Choosing N-representability conditions beyond P, Q and G: 9 electrons in 9 orbitals of H₂B···H···OCH₃ with H1 1.39 Å from B and 1.19 Å from O

The reacting complex H₂B···H···OCH₃, with H1 1.39 Å from B and 1.19 Å from O, in a straight line. Its heavy atoms lie in the xy plane. Bond lengths in Å: B–H3, B–H4 1.16. We keep 9 electrons in 9 atom-centred combinations of ROHF/cc-pVDZ orbitals of the doublet, and freeze the other 16. They are 1 = s(H1), 2 = sp(B), 3 = p(O), 4 = sp(O), 5 = sp(B→H4), 6 = s(H4), 7 = sp(B→H3), 8 = s(H3), 9 = pz(B).

H = Σ h_pq E_pq + ½ Σ (pq|rs)(E_pq E_rs − δ_qr E_ps), where E_pq = a_p†a_q + b_p†b_q, and a and b annihilate up and down electrons. Our bounds are for this finite model, defined by these rounded integrals, with h_pq = h_qp, (pq|rs) = (qp|rs) = (rs|pq) and all others zero. Repulsion integrals under 12 were replaced by their mean field. All energies are in millihartree.
h11 = −3159, h22 = −3016, h33 = −3519, h44 = −3828, h55 = −2877, h66 = −2447, h77 = −2886, h88 = −2452, h99 = −2806, h12 = −288, h13 = −275, h14 = −140, h15 = 2, h16 = −38, h17 = −23, h18 = −40, h23 = 34, h24 = −19, h25 = −45, h26 = −15, h27 = −71, h28 = −16, h34 = −278, h35 = 14, h36 = 1, h37 = 16, h38 = −2, h45 = 30, h46 = −8, h47 = 6, h48 = 7, h56 = −404, h57 = 13, h58 = −52, h67 = −50, h68 = −49, h78 = −403
(11|11) = 879, (11|22) = 438, (11|33) = 476, (11|44) = 397, (11|55) = 323, (11|66) = 232, (11|77) = 323, (11|88) = 232, (11|99) = 322, (22|22) = 590, (22|33) = 248, (22|44) = 227, (22|55) = 504, (22|66) = 338, (22|77) = 503, (22|88) = 337, (22|99) = 467, (33|33) = 877, (33|44) = 750, (33|55) = 202, (33|66) = 162, (33|77) = 201, (33|88) = 161, (33|99) = 206, (44|44) = 893, (44|55) = 186, (44|66) = 150, (44|77) = 190, (44|88) = 157, (44|99) = 192, (55|55) = 636, (55|66) = 467, (55|77) = 502, (55|88) = 337, (55|99) = 486, (66|66) = 833, (66|77) = 336, (66|88) = 244, (66|99) = 342, (77|77) = 638, (77|88) = 468, (77|99) = 487, (88|88) = 836, (88|99) = 342, (99|99) = 481
(12|12) = 13, (13|13) = 15, (25|25) = 55, (27|27) = 54, (29|29) = 45, (34|34) = 107, (56|56) = 13, (57|57) = 45, (59|59) = 63, (78|78) = 13, (79|79) = 63
(11|12) = 12, (11|13) = 31, (11|14) = −37, (11|15) = −26, (11|17) = −28, (11|25) = 30, (11|26) = 14, (11|27) = 30, (11|28) = 15, (11|34) = 71, (11|57) = −34, (11|58) = 14, (11|67) = 14, (22|14) = −19, (22|25) = 24, (22|26) = 16, (22|27) = 24, (22|28) = 17, (22|34) = 26, (22|57) = −27, (22|58) = 19, (22|67) = 19, (33|13) = −17, (33|15) = −15, (33|17) = −16, (33|24) = 15, (33|25) = 16, (33|27) = 14, (33|34) = 70, (33|57) = −17, (44|13) = −29, (44|14) = 13, (44|15) = −14, (44|24) = 21, (44|27) = 15, (44|57) = −15, (55|12) = −16, (55|14) = −13, (55|17) = 12, (55|25) = 13, (55|27) = −41, (55|28) = 20, (55|34) = 17, (55|56) = 15, (55|57) = 13, (55|58) = 23, (55|78) = −14, (66|12) = −12, (66|26) = −33, (66|27) = −39, (66|28) = 13, (66|56) = 16, (66|57) = 16, (66|58) = 16, (66|67) = −37, (77|12) = −16, (77|15) = 12, (77|25) = −42, (77|26) = 20, (77|27) = 14, (77|34) = 18, (77|56) = −14, (77|57) = 13, (77|67) = 23, (77|78) = 14, (88|12) = −12, (88|25) = −40, (88|26) = 13, (88|28) = −34, (88|34) = 12, (88|57) = 16, (88|58) = −37, (88|67) = 16, (88|78) = 15, (99|34) = 17
(13|34) = 13, (14|34) = −12, (25|28) = 12, (25|57) = −27, (25|58) = 13, (26|27) = 12, (27|57) = −28, (27|67) = 13, (29|59) = 24, (29|79) = 24, (59|79) = 34

How cheaply can we bound the energy E of the lowest doublet to within 0.7? The variational 2-RDM (two-electron reduced density matrix) lower bound, or bootstrap, is a semidefinite program. Its unknowns are the one- and two-body moments (expectation values), and it minimizes ⟨H⟩ under conditions that the true state meets. The moments that it finds, the minimizer, need not be those of any state. They can be taken real, and averaged over spin rotations and the changes of orbitals' signs that leave H unchanged. For an open shell, averaging over rotations makes the program smaller but the bound weaker. We start with the sum rules ⟨N⟩ = 9, ⟨E_pq N⟩ = 9⟨E_pq⟩ and ⟨S²⟩ = ¾, and with ⟨O†O⟩ ≥ 0 for every O that removes two electrons (the P condition), adds two (Q) or moves one (G). At each step we try further conditions, going on to larger ones, up to a limit, if none gains much. We shortlist them by their results, and from that list keep the cheapest that meets the target, or else the cheapest that gains at least two thirds as much as the best.

For orbital 1, say, α1 = a1†a1, β1 = b1†b1, α1′ = 1 − α1, n1 = E11, S1 is its spin, and s1 projects on single occupation. A configuration lists the number of electrons in each orbital. The upper bound comes from a trial state, here the lowest doublet eigenvector, at −18300.30. Its main configurations, with their weights rounded down, are 111211110 14.8%, 012211110 6.6%, 111202110 5.4%, 111211200 5.3%, 111211020 5.2%, 111220110 5.1%. Numbers are computed in floating point unless they are called proved. Proved bounds are rounded outwards. Unproved energies and gains can be off by 1 in their last digit, as we round them so that they add up. Working uses the printed numbers, an expectation value given without working uses the unrounded moments, and a 0 may be a small number rounded.

Step 1. P, Q and G give −18319.57, which leaves a gap of 19.27. We show a few of the moments, rounded, in units of 10⁻⁴. We mostly pick ones that differ a lot from the trial state's, or that a test below depends on.
moment | meaning | trial state | minimizer
n9 | electrons in pz(B) | 67 | 509
S1·S2 | spin correlation of s(H1) and sp(B) | −2250 | −2353
S1·S3 | spin correlation of s(H1) and p(O) | −2179 | −2360
S2·S6 | spin correlation of sp(B) and s(H4) | −142 | −265
S2·S9 | spin correlation of sp(B) and pz(B) | 0 | 44
S3·S9 | spin correlation of p(O) and pz(B) | 0 | 51
E72 | an electron from sp(B) to sp(B→H3) | 382 | 491
Against the trial state, the minimizer changes the terms of H that move no electrons by −18.7. Among the others, it saves most on moving an electron from sp(B) to sp(B→H3) (−2.7), then an electron from sp(B) to sp(B→H4) (−2.7), then an electron from s(H1) to p(O) (−1.7).

Erdahl's T1 condition is ⟨O†O + OO†⟩ ≥ 0 for any sum O of products of three annihilators. The three-body terms cancel. T2 is like T1, but for products of a creator followed by two annihilators. The negative eigenvalues of the whole T1 matrix, over spin orbitals, add up to −4502 in those units, with most weight on products of the orbitals 123 (7%), 789 (4%), 569 (4%) and 239 (2%). Those of T2 add up to −22054, led by 1†13 (1%), 1†12 (1%), 2†56 (1%) and 3†13 (1%).

To find the numbered tests, we scan thousands of simple inequalities at the minimizer, and pick a few that it breaks, favouring short ones with a large estimated gain. For contrast, we sometimes add one that it meets.

(1) This tests the amplitude for moving an electron from sp(O) to s(H1) with the T1 operators u = a1a2a3, v = a1a3a5 and w = a2a3a4, writing (u,v) for ⟨u†v + vu†⟩.
(u,u) = ⟨α1α2α3 + α1′α2′α3′⟩ = ⟨1 − α1 − α2 − α3 + α1α2 + α1α3 + α2α3⟩ = 10000 − 4189 − 4621 − 6193 + 633 + 1325 + 3077 = 32
(v,v) = ⟨α1α3α5 + α1′α3′α5′⟩ = ⟨1 − α1 − α3 − α5 + α1α3 + α1α5 + α3α5⟩ = 10000 − 4189 − 6193 − 4997 + 1325 + 2068 + 3120 = 1134
(w,w) = ⟨α2α3α4 + α2′α3′α4′⟩ = ⟨α4′ + α2α3 − α2α4′ − α3α4′⟩ = 165 + 3077 − 144 − 132 = 2966
(u,v) = ⟨a5†a2 − a5†a2α1 − a5†a2α3⟩ = 290 − (−43) − 214 = 119
(u,w) = ⟨−a1†a4 + a1†a4α2 + a1†a4α3⟩ = −775 + 627 + 606 = 458
(v,w) = ⟨a1†a5†a4a2⟩ = −90
For O = 7u − v − w, (O,O) = 49(32) + 1134 + 2966 − 14(119) − 14(458) + 2(−90) = −2590, which is impossible. The trial state gives 994. Mixing in 2590/3584 ≈ 72% of the trial state would repair it, so alone it can close at most that much of the gap.

(2) X = α1 + α2 + α3 − α4′ − 1 takes integer values, so X(X − 1) ≥ 0.
⟨½X(X − 1)⟩ = ⟨1 − α1 − α2 − α3 + 2 α4′ + α1α2 + α1α3 − α1α4′ + α2α3 − α2α4′ − α3α4′⟩ = 10000 − 4189 − 4621 − 6193 + 2(165) + 633 + 1325 − 122 + 3077 − 144 − 132 = −36, which is impossible. The trial state gives 30. So alone it can close at most 36/66 ≈ 55% of the gap.

(3) While pz(B) holds one electron, the other orbitals have spin 0 or 1, to make ½ in all. Then S9·S = ½(S² + S9² − (S − S9)²) is ¾ or −¼. So S9·S ≤ ¾ s9.
⟨S9·S⟩ = ⟨¾ s9 + S1·S9 + S2·S9 + S3·S9 + S4·S9 + S5·S9 + S6·S9 + S7·S9 + S8·S9⟩ = ¾(220) + 14 + 44 + 51 + 5 + 40 + 9 + 39 + 13 = 380
⟨¾ s9 − S9·S⟩ = ¾(220) − 380 = −215, which is impossible. The trial state gives 0.

T2′ extends T2 by letting each of its two squares add its own single annihilators, on any of the same orbitals, to O. Braces limit O to some orbitals. Three sets in braces give the orbitals for each of O's three factors. Doublet or quartet limits O to that spin. We can ask that a few orbitals have a positive reduced density matrix, with only the electron numbers and spins that the other orbitals can complete. Its higher moments are new unknowns, shared with any other condition on those orbitals.
A condition's cost is its number of Lagrange multipliers: one for an equation or inequality, and r(r + 1)/2 for each spin block with r rows, which makes 10044 for P, Q and G. Its least eigenvalue is that of its matrix at the current minimizer, in the moments' units, with a row for each distinct product of operators. Its gain is the rise in the bound when we add it and solve again. A density matrix has a row for each allowed state. Higher moments are chosen to make the least eigenvalue as large as possible, even where kept conditions share them.
To search for good orbitals for a type of condition, we estimate the gains of many choices, solve with up to three of the most promising, and list the best. Other candidates may just take the orbitals of a numbered test. In all we solve with 21 conditions, and list 12. From a long list like this one we also drop some at random, but never the best of all.
condition | cost | least eigenvalue | gain
(2) alone | 1 | – | 0.38
(3) alone | 1 | – | 0.98
(1) alone | 1 | – | 0.88
(3) for every choice of orbitals | 9 | – | 0.98
T1 on {3}{1,4}{2,5} | 46 | −53 | 0.97
quartet T2 on {1,2,3,4,5,7}†{1,3,5}{2,3,5} | 666 | −97 | 1.11
density matrix of {1,2,3,4} | 945 | −1.6 | 2.27
T2′ on {2,3,5,8}†{6,8}{2,6,7,8} | 2040 | −28 | 0.74
T1 on {1,2,3,4,5,7} | 2695 | −68 | 3.60
quartet T2 on {1,2,3,5,7}†{1,2,5,7}{2,3,5,6,7,8} | 4095 | −101 | 3.36
T2 on {1,2,5,6,7,8}†{5,6,7,8}{5,6,7,8} | 5322 | −64 | 1.92
T1 on {5,6,7,9}{2,3,6,8,9}{2,3,5,7,8,9} | 5848 | −67 | 3.50
We keep T1 on {1,2,3,4,5,7}, and the gap falls to 15.67.

Step 2. The unit is now 10⁻³.
moment | meaning | trial state | minimizer
n9 | electrons in pz(B) | 7 | 35
S2·S6 | spin correlation of sp(B) and s(H4) | −14 | −29
S2·S8 | spin correlation of sp(B) and s(H3) | −14 | −27
E52 | an electron from sp(B) to sp(B→H4) | 47 | 57
E72 | an electron from sp(B) to sp(B→H3) | 38 | 49

The negative eigenvalues of T1 add up to −373, led by 569 (3%), 789 (3%), 239 (3%) and 256 (3%). Those of T2 add up to −1956, led by 5†56 (1%), 7†78 (1%), 2†56 (1%) and 6†56 (1%).

We solve with 6 conditions, and list 4.
condition | cost | least eigenvalue | gain
T2′ on {2,5,7,9}†{7,8}{5,8,9} | 1695 | −3.6 | 0.17
T1 on {1,2,5,6,7,8} | 2695 | −6.1 | 1.78
T2 on {1,2,5,6,7,8}†{5,6,7,8}{5,6,7,8} | 5322 | −4.9 | 1.69
T1 on {5,6,7,9}{2,3,6,8,9}{2,3,5,7,8,9} | 5848 | −6.0 | 2.74
We keep T1 on {5,6,7,9}{2,3,6,8,9}{2,3,5,7,8,9}, and the gap falls to 12.93.

Step 3. The unit is now 10⁻⁴.
moment | meaning | trial state | minimizer
n9 | electrons in pz(B) | 67 | 291
S2·S5 | spin correlation of sp(B) and sp(B→H4) | 128 | 247
S2·S6 | spin correlation of sp(B) and s(H4) | −142 | −284
E52 | an electron from sp(B) to sp(B→H4) | 475 | 536
E72 | an electron from sp(B) to sp(B→H3) | 382 | 459

The negative eigenvalues of T1 add up to −2270, led by 569 (4%), 789 (3%), 139 (3%) and 239 (3%). Those of T2 add up to −12151, led by 2†56 (1%), 5†56 (1%), 7†78 (1%) and 2†78 (1%).

(4) Let T = S5 + S6 + S9, the spin of sp(B→H4), s(H4) and pz(B), and R = S − T. They must couple to spin ½, so T·S = ½(S² + T² − R²) is 0 if T² = 0, and otherwise has these ranges: T² = ¾, −¼ to ¾; T² = 2, −½ to 1; T² = 15/4, −¾ to 5/4. So T² − T·S ≥ 0.
⟨T·R⟩ = ⟨S1·S5 + S2·S5 + S3·S5 + S4·S5 + S5·S7 + S5·S8 + S1·S6 + S2·S6 + S3·S6 + S4·S6 + S6·S7 + S6·S8 + S1·S9 + S2·S9 + S3·S9 + S4·S9 + S7·S9 + S8·S9⟩ = −99 + 247 + (−3) + (−11) + 102 + (−125) + 68 + (−284) + (−24) + (−7) + (−126) + 115 + 33 + 27 + 44 + 1 + 8 + (−5) = −39
With T·S = T² + T·R, ⟨T² − T·S⟩ = ⟨−T·R⟩ = 39, so it holds. The trial state gives 76.

A triangle inequality says that the probabilities of an occupation pattern on three spin orbitals and of its opposite have a nonnegative sum.
We solve with 13 conditions, and list 10.
condition | cost | least eigenvalue | gain
(4) alone | 1 | – | 0.00
quartet T2 on {2,5,6,7,8} | 1275 | −15 | 0.55
all triangle inequalities | 1632 | 4.9 | 0.00
T1 on {1,9}{2,6,7,9}{1,2,5,8,9} | 1716 | −29 | 0.38
T1 on {1,2,5,6,7,8} | 2695 | −21 | 0.45
T2′ on {2,5,6,7,8}†{5,6,7,8}{5,6,7,8} | 4560 | −23 | 0.60
T1 on {1,2,5,6,7,8,9} | 6958 | −39 | 1.60
T2 on {1,2,5,6,7,8}†{5,6,7,8}{2,5,6,7,8} | 12270 | −34 | 2.04
quartet T2 on {1,2,5,6,7,8}†{1,2,3,5,6,8}{2,3,4,5,6,7,8} | 13203 | −44 | 3.24
T1 on {1,2,5,7,8}{1,2,5,6,7,9}{2,3,5,6,7,8,9} | 13475 | −54 | 1.90
We keep quartet T2 on {1,2,5,6,7,8}†{1,2,3,5,6,8}{2,3,4,5,6,7,8}, and the gap falls to 9.69.

Step 4.
moment | meaning | trial state | minimizer
n9 | electrons in pz(B) | 67 | 250
S2·S5 | spin correlation of sp(B) and sp(B→H4) | 128 | 222
S2·S7 | spin correlation of sp(B) and sp(B→H3) | 128 | 221
E52 | an electron from sp(B) to sp(B→H4) | 475 | 518
E72 | an electron from sp(B) to sp(B→H3) | 382 | 434
Against the trial state, the minimizer changes the terms of H that move no electrons by −9.3. Among the others, it saves most on moving an electron from sp(B) to sp(B→H3) (−1.6), then an electron from sp(B) to sp(B→H4) (−1.6), then an electron from s(H1) to p(O) (−1.0).

The negative eigenvalues of T1 add up to −991, led by 569 (3%), 123 (3%), 789 (3%) and 278 (2%). Those of T2 add up to −5187, led by 3†13 (1%), 1†23 (1%), 2†13 (1%) and 2†12 (1%).

Three-positivity is ⟨O†O⟩ ≥ 0 for every O with terms of degree one and three, with the three-body moments as new unknowns.
We solve with 8 conditions, and list 7.
condition | cost | least eigenvalue | gain
three-positivity on {1,2,3} | 1094 | −9.5 | 0.15
density matrices of {1,2,3,5} and {1,2,3,6} | 1890 | −0.34 | 0.55
T2′ on {1,2,3,7,8} | 10455 | −37 | 0.45
T2 on {1,2,5,6,7,8}†{5,6,7,8}{2,5,6,7,8} | 12270 | −19 | 0.49
T2′ on {1,2,3,4,5,6,7,8}†{1,2,5,6}{1,2,3,5,6} | 24976 | −62 | 2.04
T2′ on {1,2,3,4,5,7} | 30201 | −57 | 2.96
all of T1 | 32490 | −35 | 2.51
We keep T2′ on {1,2,3,4,5,6,7,8}†{1,2,5,6}{1,2,3,5,6}, and the gap falls to 7.65.

Step 5.
moment | meaning | trial state | minimizer
n9 | electrons in pz(B) | 67 | 236
S2·S7 | spin correlation of sp(B) and sp(B→H3) | 128 | 221
S2·S8 | spin correlation of sp(B) and s(H3) | −138 | −222
E52 | an electron from sp(B) to sp(B→H4) | 475 | 501
E72 | an electron from sp(B) to sp(B→H3) | 382 | 435

The negative eigenvalues of T1 add up to −473, led by 569 (4%), 789 (4%), 278 (4%) and 123 (4%). Those of T2 add up to −2782, led by 7†78 (2%), 2†78 (2%), 8†78 (1%) and 9†29 (1%).

We solve with 8 conditions, and list 7.
condition | cost | least eigenvalue | gain
density matrices of {2,3,7,8} and {2,5,7,8} | 1890 | −0.48 | 0.51
T1 on {1,2,5,6,7,8,9} | 6958 | −15 | 0.42
T1 on {2,3,7,8,9}{2,6,7,8,9}{1,3,5,6,7,8,9} | 10866 | −18 | 0.39
T2′ on {2,6,7,8}†{1,2,6,7,9}{2,5,7,8,9} | 18857 | −51 | 1.67
T2′ on {1,2,3,4,5,7} | 30201 | −32 | 1.57
all of T1 | 32490 | −25 | 1.47
T2′ on {2,6,8}†{1,2,3,5,6,8,9}{1,2,3,4,5,6,7,8,9} | 36690 | −45 | 2.40
We keep T2′ on {2,6,7,8}†{1,2,6,7,9}{2,5,7,8,9}, and the gap falls to 5.98.

Step 6.
moment | meaning | trial state | minimizer
n9 | electrons in pz(B) | 67 | 263
S2·S8 | spin correlation of sp(B) and s(H3) | −138 | −202
S3·S7 | spin correlation of p(O) and sp(B→H3) | 17 | −47
E72 | an electron from sp(B) to sp(B→H3) | 382 | 430
E92² | a pair from sp(B) to pz(B) | −128 | −361

The negative eigenvalues of T1 add up to −384, led by 123 (4%), 378 (3%), 278 (3%) and 237 (3%). Those of T2 add up to −1882, led by 7†78 (2%), 2†78 (2%), 3†13 (2%) and 1†23 (2%).

condition | cost | least eigenvalue | gain
T1 on {1,2,3,5,6,7,8,9} | 15792 | −21 | 0.43
all of T1 | 32490 | −23 | 1.02
T2′ on {2,6,8}†{1,2,3,5,6,8,9}{1,2,3,4,5,6,7,8,9} | 36690 | −23 | 0.83
T2′ on {1,2,5,6,7,8,9}†{2,5,8,9}{1,2,3,5,6,7,8,9} | 74063 | −51 | 2.40
We keep T2′ on {1,2,5,6,7,8,9}†{2,5,8,9}{1,2,3,5,6,7,8,9}, and the gap falls to 3.58.

Step 7.
moment | meaning | trial state | minimizer
n9 | electrons in pz(B) | 67 | 135
S1·S7 | spin correlation of s(H1) and sp(B→H3) | −66 | −106
S2·S8 | spin correlation of sp(B) and s(H3) | −138 | −182
E72 | an electron from sp(B) to sp(B→H3) | 382 | 413
E92² | a pair from sp(B) to pz(B) | −128 | −278
Against the trial state, the minimizer changes the terms of H that move no electrons by −3.2. Among the others, it saves most on moving a pair from sp(B) to pz(B) (−0.7), then an electron from sp(B) to sp(B→H3) (−0.6), then an electron from sp(O) to p(O) (−0.5).

The negative eigenvalues of T1 add up to −174, led by 123 (5%), 229 (5%), 112 (3%) and 113 (3%). Those of T2 add up to −744, led by 1†13 (3%), 3†13 (3%), 2†13 (3%) and 1†12 (2%).

condition | cost | least eigenvalue | gain
T1 on {1,2,3,4,5,6,7,9} | 15792 | −11 | 0.26
three-positivity on {1,2,3,6,8} | 21330 | −5.5 | 0.18
T2′ on {1,2,3,4,5,6,7,8}†{1,2,3,7,8}{1,2,3,7,8} | 26676 | −16 | 0.22
all of T1 | 32490 | −21 | 0.55
We keep all of T1, and the gap falls to 3.03.

Step 8.
moment | meaning | trial state | minimizer
n9 | electrons in pz(B) | 67 | 129
S2·S8 | spin correlation of sp(B) and s(H3) | −138 | −175
S3·S7 | spin correlation of p(O) and sp(B→H3) | 17 | −6
E72 | an electron from sp(B) to sp(B→H3) | 382 | 408
E92² | a pair from sp(B) to pz(B) | −128 | −225

The whole T1 matrix has hardly any negative part. The negative eigenvalues of T2 add up to −368, led by 1†13 (5%), 3†13 (3%), 1†12 (3%) and 2†13 (3%).

condition | cost | least eigenvalue | gain
all triangle inequalities | 1632 | 9.9 | 0.00
T1 on {1,2,3,4,5,6,7,9} | 15792 | 0.09 | 0.00
quartet T2 on {1,2,3,4,5,6,8}†{1,3,4,5,6,7,8,9}{2,3,4,5,6,7,8,9} | 31878 | −7.4 | 0.17
T2′ on {1,2,3,4,5,6,8}†{1,2,3,5}{1,3,4,5,6,7} | 49906 | −21 | 1.18
The last addition has cut the gain of T1 on {1,2,3,4,5,6,7,9} from 0.26 to 0.00. We keep T2′ on {1,2,3,4,5,6,8}†{1,2,3,5}{1,3,4,5,6,7}, and the gap falls to 1.85.

We stop here, at our limit of eight steps.

These eight additions cost 222038, and fall short of the target. Leaving out each addition in turn would lose 0.00, 0.00, 0.01, 0.00, 0.00, 1.74, 0.31 and 1.18. For comparison, P, Q and G would leave 8.80 with all of T1 at a cost of 32490, or 0.42 with all of T2′ at a cost of 332028.

For the member of the multiplet with Sz = S, which S₊ annihilates, instead of the average over rotations, P, Q and G alone would cost 29151 and leave an energy gap of 11.19.

For the conditions that we kept, the Lagrange multipliers write H as a constant plus terms with nonnegative expectation values (a sum-of-squares certificate, too long to print). Rounding them and the trial state, checking in exact arithmetic and rounding the result outwards proves −18302.16 ≤ E ≤ −18300.29.
Evaluating the certificate in the trial state shows where the remaining gap is, rounded so as to add up: 0.06 in P, 0.06 in Q, 0.21 in G, 0.02 in quartet T2 on {1,2,5,6,7,8}†{1,2,3,5,6,8}{2,3,4,5,6,7,8}, 0.59 in T2′ on {1,2,5,6,7,8,9}†{2,5,8,9}{1,2,3,5,6,7,8,9}, 0.41 in all of T1 and 0.50 in T2′ on {1,2,3,4,5,6,8}†{1,2,3,5}{1,3,4,5,6,7}. The other conditions have under 0.01 each.